N-representability conditions beyond T1 and T2: H₆⁻ as a flat ring with equal angles and spacings 1.90 and 2.85 Å in turn

H₆⁻, as a flat ring with equal angles and spacings 1.90 and 2.85 Å in turn. We keep all 7 electrons, in 6 localized ROHF/STO-6G orbitals of the doublet. Filled in the mean field: 1 = σ(H3–H4), 2 = σ(H5–H6), 3 = σ(H1–H2). Half filled: 4 = σ*(H1–H2). Empty: 5 = σ*(H5–H6), 6 = σ*(H3–H4).

H = Σ h_pq E_pq + ½ Σ (pq|rs)(E_pq E_rs − δ_qr E_ps), where E_pq = a_p†a_q + b_p†b_q, and a and b annihilate up and down electrons. Our bounds are for this finite model, defined by these rounded integrals, with h_pq = h_qp, (pq|rs) = (qp|rs) = (rs|pq) and all others zero. Repulsion integrals under 8 were replaced by their mean field. All energies are in millihartree.
h11 = −1363, h22 = −1363, h33 = −1366, h44 = −1233, h55 = −1228, h66 = −1228, h12 = −8, h13 = −13, h14 = 14, h15 = −5, h23 = −13, h24 = −14, h26 = 5, h35 = −20, h36 = 20, h45 = −2, h46 = −2, h56 = 24
(11|11) = 515, (11|22) = 141, (11|33) = 146, (11|44) = 154, (11|55) = 138, (11|66) = 501, (22|22) = 515, (22|33) = 146, (22|44) = 154, (22|55) = 501, (22|66) = 138, (33|33) = 481, (33|44) = 477, (33|55) = 172, (33|66) = 172, (44|44) = 478, (44|55) = 179, (44|66) = 179, (55|55) = 500, (55|66) = 136, (66|66) = 500
(14|14) = 11, (16|16) = 237, (24|24) = 11, (25|25) = 237, (34|34) = 224, (35|35) = 26, (36|36) = 26, (45|45) = 36, (46|46) = 36
(11|14) = 13, (11|15) = −11, (11|16) = −11, (11|25) = 18, (11|26) = −12, (11|34) = −28, (11|36) = 52, (11|46) = −74, (22|15) = 12, (22|16) = −18, (22|24) = −13, (22|25) = 11, (22|26) = 11, (22|34) = 28, (22|35) = −52, (22|45) = −74, (33|14) = −10, (33|16) = 17, (33|24) = 10, (33|25) = −17, (33|35) = 53, (33|36) = −53, (33|45) = 72, (33|46) = 72, (44|14) = −8, (44|16) = 13, (44|24) = 8, (44|25) = −13, (44|35) = 51, (44|36) = −51, (44|45) = 70, (44|46) = 70, (55|15) = 12, (55|16) = −16, (55|25) = −16, (55|26) = 11, (55|34) = 44, (55|35) = −45, (55|45) = −64, (66|15) = −11, (66|16) = 16, (66|25) = 16, (66|26) = −12, (66|34) = −44, (66|36) = 45, (66|46) = −64
(12|16) = −8, (12|25) = 8, (13|16) = 37, (14|16) = −50, (16|25) = −9, (16|34) = −10, (16|46) = 9, (23|25) = −37, (24|25) = −50, (25|34) = −10, (25|45) = −9, (34|35) = 44, (34|36) = 44, (34|45) = 30, (34|46) = −30, (35|45) = 29, (36|46) = −29, (45|46) = 12

We want a narrow window on the energy E of the lowest doublet. What should we reach for if even the three-index conditions T1 and T2 aren't enough? The variational 2-RDM (two-electron reduced density matrix) lower bound, or bootstrap, is a semidefinite program. Its unknowns are the one- and two-body moments (expectation values), and it minimizes ⟨H⟩ under conditions that the true state meets. The moments that it finds, the minimizer, need not be those of any state. They can be taken real, and averaged over spin rotations. For an open shell, averaging over rotations makes the program smaller but the bound weaker. We start with the sum rules ⟨N⟩ = 7, ⟨E_pq N⟩ = 7⟨E_pq⟩ and ⟨S²⟩ = ¾, and with ⟨O†O⟩ ≥ 0 for every O that removes two electrons (the P condition), adds two (Q) or moves one (G). Once we have added the three-index conditions, we set a target for the gap. At each step we try several further conditions, and keep the cheapest that meets the target, or else the cheapest that gains at least half as much as the best.

For orbital 1, say, α1 = a1†a1, β1 = b1†b1, α1′ = 1 − α1, n1 = E11, m1 = 2 − n1, q1 = n1 − 1, S1 is its spin, and z1, s1 and d1 project on zero, single and double occupation. A configuration lists the number of electrons in each orbital. The upper bound comes from a trial state, here the lowest doublet eigenvector, at −5149.018. Its main configurations, with their weights rounded down, are 222010 26.2%, 222001 26.2%, 220210 7.4%, 220201 7.4%, 202021 7.3%, 022012 7.3%. Numbers are computed in floating point unless they are called proved. Proved bounds are rounded outwards. Unproved energies and gains can be off by 1 in their last digit, as we round them so that they add up. Working uses the printed numbers, an expectation value given without working uses the unrounded moments, and a 0 may be a small number rounded.

P, Q and G give −5234.513, which leaves a gap of 85.495. We show a few of the moments, rounded, in units of 10⁻³. We mostly pick ones that differ a lot from the trial state's, or that a test below depends on.
moment | meaning | trial state | minimizer
q4 | excess electrons in σ*(H1–H2) | −483 | −267
s4 | σ*(H1–H2) singly occupied | 70 | 521
z1 | σ(H3–H4) empty | 118 | 168
m2n5 | holes in σ(H5–H6) times electrons in σ*(H5–H6) | 471 | 665
E54 | an electron from σ*(H1–H2) to σ*(H5–H6) | 19 | −18
E64 | an electron from σ*(H1–H2) to σ*(H3–H4) | 19 | −18
E54n5 | an electron from σ*(H1–H2) to σ*(H5–H6), times electrons in σ*(H5–H6) | −13 | 86
Against the trial state, the minimizer changes the terms of H that move no electrons by −22.52. Among the others, it saves most on moving an electron from σ*(H1–H2) to σ*(H5–H6) (−31.02), then an electron from σ*(H1–H2) to σ*(H3–H4) (−31.02), then a pair from σ(H3–H4) to σ*(H3–H4) (−25.22).

Erdahl's T1 condition is ⟨O†O + OO†⟩ ≥ 0 for any sum O of products of three annihilators. The three-body terms cancel. T2 is like T1, but for products of a creator followed by two annihilators. The negative eigenvalues of the whole T1 matrix, over spin orbitals, add up to −1343 in those units, with most weight on products of the orbitals 344 (12%), 166 (11%), 255 (11%) and 146 (5%). Those of T2 add up to −7003, led by 3†34 (4%), 3†35 (3%), 3†36 (3%) and 1†16 (3%).

To find the numbered tests, we scan thousands of simple inequalities at the minimizer, and pick a few that it breaks, favouring short ones with a large estimated gain. For contrast, we sometimes add one that it meets.

(1) This tests the amplitude for moving an electron from σ*(H1–H2) to σ*(H5–H6) with the T1 operators u = a2a5b5, v = a2b4a5 and w = a2b3a5, writing (u,v) for ⟨u†v + vu†⟩.
(u,u) = ⟨α2α5β5 + α2′α5′β5′⟩ = ⟨½ m2 + d5 − ½ m2n5⟩ = ½(357) + 121 − ½(665) = −33, which is already impossible
(v,v) = ⟨α2β4α5 + α2′β4′α5′⟩ = ⟨¼ m2 + ¼ n5 − ¼ m2q4 − ¼ m2n5 + ¼ q4n5 − ⅓ S2·S4 + ⅓ S2·S5 − ⅓ S4·S5⟩ = ¼(357) + ¼(689) − ¼(−84) − ¼(665) + ¼(−192) − ⅓(−6) + ⅓(2) − ⅓(−62) ≈ 92
(w,w) = ⟨α2β3α5 + α2′β3′α5′⟩ = ⟨½ n5 + ¼ m2m3 − ¼ m2n5 − ¼ m3n5 − ⅓ S2·S3 + ⅓ S2·S5 − ⅓ S3·S5⟩ = ½(689) + ¼(122) − ¼(665) − ¼(373) − ⅓(0) + ⅓(2) − ⅓(−17) ≈ 122
(u,v) = ⟨b5†b4α2′ − b5†b4α5⟩ = ⟨−½ E54n5 + ⅓ E54m2 − ⅙ E52E24⟩ = −½(86) + ⅓(−100) − ⅙(−43) ≈ −69
(u,w) = ⟨b5†b3α2′ − b5†b3α5⟩ = ⟨−½ E53n5 + ⅓ E53m2 − ⅙ E52E23⟩ = −½(90) + ⅓(4) − ⅙(24) ≈ −48
(v,w) = ⟨−b4†b3α2′ + b4†b3α5⟩ = ⟨−⅓ E43m2 + ⅓ E43n5 + ⅙ E42E23 + ⅙ E53E45⟩ = −⅓(117) + ⅓(33) + ⅙(135) + ⅙(84) = 8.5
For O = 7u + 3v + 2w, (O,O) = 49(−33) + 9(92) + 4(122) + 42(−69) + 28(−48) + 12(8.5) = −4441, which is impossible. The trial state gives 702.

(2) An odd number of electrons in σ(H5–H6) leaves a net spin. With Y = m2 − 2 n5 + 1 and T = 2 S1 + S2, Y + 2Tz is odd, so its square is at least 1, and averaging over rotations gives 3Y² + 4T² ≥ 3.
⟨Y²⟩ = ⟨1 + 3 m2 + 2 z2 + 8 d5 − 4 m2n5⟩ = 1000 + 3(357) + 2(168) + 8(121) − 4(665) = 715
⟨T²⟩ = ⟨3 s1 + ¾ s2 + 4 S1·S2⟩ = 3(21) + ¾(21) + 4(−7) ≈ 51
⟨3Y² + 4T² − 3⟩ = 3(715) + 4(51) − 3000 = −651, which is impossible. The trial state gives 500.

T2′ extends T2 by letting each of its two squares add its own single annihilators, on any of the same orbitals, to O.
Adding all of T1, which costs 2695, leaves 22.208. Adding all of T2′ as well, which costs 30201, leaves 11.193.

Step 1. Together they give −5160.211, which leaves a gap of 11.193. We set a target of 0.4. The unit is now 10⁻⁴.
moment | meaning | trial state | minimizer
m1 | holes in σ(H3–H4) | 2548 | 3806
q4 | excess electrons in σ*(H1–H2) | −4834 | −2378
s4 | σ*(H1–H2) singly occupied | 703 | 4055
E52² | a pair from σ(H5–H6) to σ*(H5–H6) | −3903 | −5089
E61² | a pair from σ(H3–H4) to σ*(H3–H4) | −3903 | −5089
Against the trial state, the minimizer changes the terms of H that move no electrons by −8.03. Among the others, it saves most on moving a pair from σ(H3–H4) to σ*(H3–H4) (−28.12), then a pair from σ(H5–H6) to σ*(H5–H6) (−28.12).

(3) X = n6 − m1, the electrons in σ(H3–H4) and σ*(H3–H4) less 2, takes integer values, so X² ≥ X.
⟨X⟩ = ⟨n6 − m1⟩ = 6949 − 3806 = 3143
⟨X²⟩ = ⟨m1 + n6 + 2 z1 + 2 d6 − 2 m1n6⟩ = 3806 + 6949 + 2(1500) + 2(1737) − 2(6931) = 3367
⟨½X(X − 1)⟩ = ½(3367) − ½(3143) = 112, so it holds. The trial state gives 207.

We can ask that a few orbitals have a positive reduced density matrix, with only the electron numbers and spins that the other orbitals can complete. Its higher moments are new unknowns, shared with any other condition on those orbitals. Three-positivity is ⟨O†O⟩ ≥ 0 for every O with terms of degree one and three, with the three-body moments as new unknowns.
A condition's cost is its number of Lagrange multipliers: one for an equation or inequality, and r(r + 1)/2 for each spin block with r rows, which makes 2034 for P, Q and G. Its least eigenvalue is that of its matrix at the current minimizer, in the moments' units, with a row for each distinct product of operators. Its gain is the rise in the bound when we add it and solve again. A density matrix has a row for each allowed state. Higher moments are chosen to make the least eigenvalue as large as possible, even where kept conditions share them.
To search for good orbitals for a type and size of condition, we find its least eigenvalue on up to 20 sets, and try those where it is lowest. Other candidates may just take the orbitals of a numbered test.
condition | cost | least eigenvalue | gain
density matrix of {1,4,6} | 104 | −5.2 | 0.240
density matrix of {1,3,4,6} | 846 | −4.9 | 4.304
density matrix of {2,3,4,5} | 846 | −4.9 | 4.304
density matrix of {3,4,5,6} | 846 | −3.5 | 0.931
density matrices of all triples | 2080 | −5.2 | 0.639
three-positivity on {1,3,4,6} | 5732 | −32 | 1.237
three-positivity on {1,3,4,5,6} | 21330 | −41 | 2.725
three-positivity on {2,3,4,5,6} | 21330 | −41 | 2.725
We keep the density matrix of {1,3,4,6}, and the gap falls to 6.889.

Step 2.
moment | meaning | trial state | minimizer
m2 | holes in σ(H5–H6) | 2548 | 3839
q4 | excess electrons in σ*(H1–H2) | −4834 | −2655
s4 | σ*(H1–H2) singly occupied | 703 | 3970
E52² | a pair from σ(H5–H6) to σ*(H5–H6) | −3903 | −4904
E61² | a pair from σ(H3–H4) to σ*(H3–H4) | −3903 | −5162

The Brillouin conditions are ⟨[H, E_pq]⟩ = 0, which holds in any eigenstate.
condition | cost | least eigenvalue | gain
Brillouin conditions | 15 | – | 0.079
density matrix of {2,4,5} | 104 | −8.2 | 0.534
density matrix of {1,2,4,5} | 846 | −3.8 | 0.620
density matrix of {2,3,4,5} | 846 | −4.7 | 3.581
density matrix of {2,4,5,6} | 846 | −3.8 | 0.734
three-positivity on {2,3,4,5} | 5732 | −33 | 1.212
three-positivity on {1,2,3,4,5} | 21330 | −36 | 1.597
three-positivity on {2,3,4,5,6} | 21330 | −47 | 2.652
We keep the density matrix of {2,3,4,5}, and the gap falls to 3.308.

Step 3.
moment | meaning | trial state | minimizer
m3 | holes in σ(H1–H2) | 5080 | 4159
q4 | excess electrons in σ*(H1–H2) | −4834 | −3284
s4 | σ*(H1–H2) singly occupied | 703 | 3124
E52² | a pair from σ(H5–H6) to σ*(H5–H6) | −3903 | −4677
E61² | a pair from σ(H3–H4) to σ*(H3–H4) | −3903 | −4677

condition | cost | least eigenvalue | gain
density matrix of {2,5,6} | 104 | 1.8 | 0.000
density matrix of {1,2,5,6} | 846 | −0.97 | 0.169
density matrix of {1,4,5,6} | 846 | −0.08 | 0.138
density matrix of {3,4,5,6} | 846 | −0.94 | 0.805
three-positivity on {3,4,5,6} | 5732 | −2.5 | 0.119
three-positivity on {1,2,4,5,6} | 21330 | −14 | 0.244
three-positivity on {1,3,4,5,6} | 21330 | −5.0 | 0.586
three-positivity on {2,3,4,5,6} | 21330 | −5.0 | 0.586
We keep the density matrix of {3,4,5,6}, and the gap falls to 2.503.

We stop here, as the program now has too many unknowns.

These three additions cost 2538, and fall short of the target. Leaving out each addition in turn would lose 3.202, 3.202 and 0.805. With our additions but without T2′, the gap would be 6.415. For the member of the multiplet with Sz = S, which S₊ annihilates, instead of the average over rotations, P, Q, G, T1 and T2′ alone would leave 7.055.

For the conditions that we kept, the Lagrange multipliers write H as a constant plus terms with nonnegative expectation values (a sum-of-squares certificate, too long to print). Rounding them and the trial state, checking in exact arithmetic and rounding the result outwards proves −5151.521 ≤ E ≤ −5149.017.
Evaluating the certificate in the trial state shows where the remaining gap is, rounded so as to add up: 0.220 in Q, 0.226 in all of T1, 1.183 in all of T2′, 0.330 in the density matrix of {1,3,4,6}, 0.330 in the density matrix of {2,3,4,5} and 0.214 in the density matrix of {3,4,5,6}. The other conditions have under 0.001 each.